Counting the levels of FN¹⁵⁺ under −32/9 at R = 1.5

An electron in ℝ³ has H = −½Δ − 9/r_A − 7/r_B in atomic units, with A and B fixed 1.5 apart. How many states, not counting spin, lie below E = −32/9?

Intervals for energies are rounded outwards (lower ends down, upper ends up). The percentage comes from the printed numbers.

The united atom, of charge 16, has n < 6 there, or 1 + 4 + 9 + 16 + 25 = 55 states. The classical phase space holds 65.7. None of this is a proof.

With ξ = (r_A+r_B)/1.5, η = (r_B−r_A)/1.5 and axial angular momentum ±m, 2r_Ar_B(H + 32/9) splits into
X = −∂(ξ²−1)∂ + m²/(ξ²−1) + 4(ξ²−1) − 24ξ and Y = −∂(1−η²)∂ + m²/(1−η²) + 4(1−η²) − 3η.
Its positive prefactor keeps the number of negative directions, so each pair of eigenvalues with αᵢ + βⱼ < 0 is one level under −32/9, whose united-atom name has l = j+m and n = i+l+1. On Laguerre and Legendre series X and Y are diagonal plus squares. Dropping all squares gives αᵢ ≥ 4(2i+m+1) − m²/4 − 54 and βⱼ ≥ l(l+1) − 3. Keeping the squares among the first N and L coefficients raises these floors, and setting the other coefficients to zero gives ceilings. That brackets the number of levels at each m:
N | L | m=0 | m=1 | m=2 | m=3 | m=4 | m≥5 | states | time
0 | 0 | 0–36 | 0–25 | 0–17 | 0–10 | 0–5 | 0–2 | 0–154 | 1 ms
2 | 3 | 6–33 | 6–23 | 5–15 | 3–8 | 1–2 | 0 | 36–129 | 10 ms
3 | 5 | 13–28 | 11–19 | 6–11 | 3–5 | 1 | 0 | 55–100 | 20 ms
4 | 7 | 17–25 | 12–16 | 8–9 | 4 | 1 | 0 | 67–85 | 30 ms
5 | 9 | 18–22 | 12–13 | 8 | 4 | 1 | 0 | 68–74 | 30 ms
6 | 12 | 18–19 | 12 | 8 | 4 | 1 | 0 | 68–69 | 40 ms
8 | 16 | 18 | 12 | 8 | 4 | 1 | 0 | 68 | 50 ms

Here are the eigenvalues, each certified to a unit in its last place, and the last β with which each α has a negative sum. All of them grow with m, so the first empty m ends the list.
m = 0: α = −34.5, −26.0, −19.0, −9.6, 2.5, …; β = 0.7, 4.8, 8.1, 14.1, 22.1, 32.0, 44.0, …. −34.5 pairs up to 32.0 (1sσ to 6hσ); −26.0 pairs up to 22.1 (2sσ to 6gσ); −19.0 pairs up to 14.1 (3sσ to 6fσ); −9.6 pairs up to 8.1 (4sσ to 6dσ).
m = 1: α = −34.24, −24.79, −15.49, −4.36, …; β = 4.50, 8.51, 14.23, 22.15, 32.10, 44.07, …. −34.24 pairs up to 32.10 (2pπ to 6hπ); −24.79 pairs up to 22.15 (3pπ to 6gπ); −15.49 pairs up to 14.23 (4pπ to 6fπ).
m = 2: α = −33.6, −23.0, −12.0, 0.6, …; β = 9.1, 14.7, 22.4, 32.3, 44.2, …. −33.6 pairs up to 32.3 (3dδ to 6hδ); −23.0 pairs up to 22.4 (4dδ to 6gδ); −12.0 pairs up to 9.1 (5dδ).
m = 3: α = −32.613, −20.883, −8.505, …; β = 15.393, 22.880, 32.599, 44.435, …. −32.613 pairs up to 32.599 (4fφ to 6hφ); −20.883 pairs up to 15.393 (5fφ).
m = 4: α = −31.4, −18.6, …; β = 23.5, 33.0, …. −31.4 pairs up to 23.5 (5gγ).
m = 5: α = −30.0, …; β = 33.6, …. No sum is negative.
That makes exactly 18 + 2×(12 + 8 + 4 + 1) = 68 states.

Compared with the united atom, 6gδ, 6fσ, 6hπ, 6hσ, 6fπ, 6hδ, 6dσ, 6hφ, 6gπ and 6gσ have sunk below −32/9 while 5sσ and 5pπ have risen above −32/9. As 68 > 55, merging the nuclei, which does bound the ground state from below, fails for excited ones. The last level in is 6hφ, in [−3.5569, −3.5568], and the first out is 5pπ, in [−3.5421, −3.5420]. Phase space was 3.4% too low.

At R = 3, X's last terms become 16(ξ²−1) − 48ξ, and Y's 16(1−η²) − 6η.
m = 0: α = −48.1, −38.8, −24.9, −7.4, 13.1, …; β = 1.7, 11.9, 14.7, 21.1, 28.5, 38.3, 50.2, …. −48.1 pairs up to 38.3 (1sσ to 6hσ); −38.8 pairs up to 38.3 (2sσ to 7hσ); −24.9 pairs up to 21.1 (3sσ to 6fσ); −7.4 pairs up to 1.7 (4sσ).
m = 1: α = −45.67, −33.10, −17.08, 2.03, …; β = 9.44, 17.02, 21.11, 28.85, 38.57, 50.41, …. −45.67 pairs up to 38.57 (2pπ to 6hπ); −33.10 pairs up to 28.85 (3pπ to 6gπ); −17.08 pairs up to 17.02 (4pπ, 5dπ).
m = 2: α = −42.4, −27.4, −9.4, …; β = 17.1, 23.2, 29.7, 39.2, 50.9, …. −42.4 pairs up to 39.2 (3dδ to 6hδ); −27.4 pairs up to 23.2 (4dδ, 5fδ).
m = 3: α = −38.6, −21.5, …; β = 24.9, 31.5, 40.4, …. −38.6 pairs up to 31.5 (4fφ, 5gφ).
m = 4: α = −34.4, −15.6, …; β = 33.8, 42.1, …. −34.4 pairs up to 33.8 (5gγ).
m = 5: α = −30.0, …; β = 44.3, …. No sum is negative.
That makes exactly 17 + 2×(11 + 6 + 2 + 1) = 57 states. From R = 1.5, the list gains 7hσ but loses 5fφ, 5dδ, 5pσ, 6hφ, 6gδ, 6fπ and 6dσ.

At R = 6, X's last terms become 64(ξ²−1) − 96ξ, and Y's 64(1−η²) − 12η.
m = 0: α = −86.05, −62.20, −33.24, −0.27, …; β = 3.75, 26.13, 33.00, 51.36, 56.59, 68.10, 77.28, 90.54, …. −86.05 pairs up to 77.28 (1sσ to 7iσ); −62.20 pairs up to 56.59 (2sσ to 6gσ); −33.24 pairs up to 33.00 (3sσ to 5dσ).
m = 1: α = −75.5, −48.8, −17.7, …; β = 19.5, 40.1, 46.3, 61.4, 66.8, 78.2, …. −75.5 pairs up to 66.8 (2pπ to 6hπ); −48.8 pairs up to 46.3 (3pπ to 5fπ).
m = 2: α = −64.58, −35.39, −2.27, …; β = 35.18, 53.78, 59.10, 70.82, …. −64.58 pairs up to 59.10 (3dδ to 5gδ); −35.39 pairs up to 35.18 (4dδ).
m = 3: α = −53.3, −21.9, …; β = 50.9, 66.9, …. −53.3 pairs up to 50.9 (4fφ).
m = 4: α = −41.8, …; β = 66.5, …. No sum is negative.
That makes exactly 15 + 2×(8 + 4 + 1) = 41 states. From R = 1.5, the list gains 7iσ but loses 16 levels.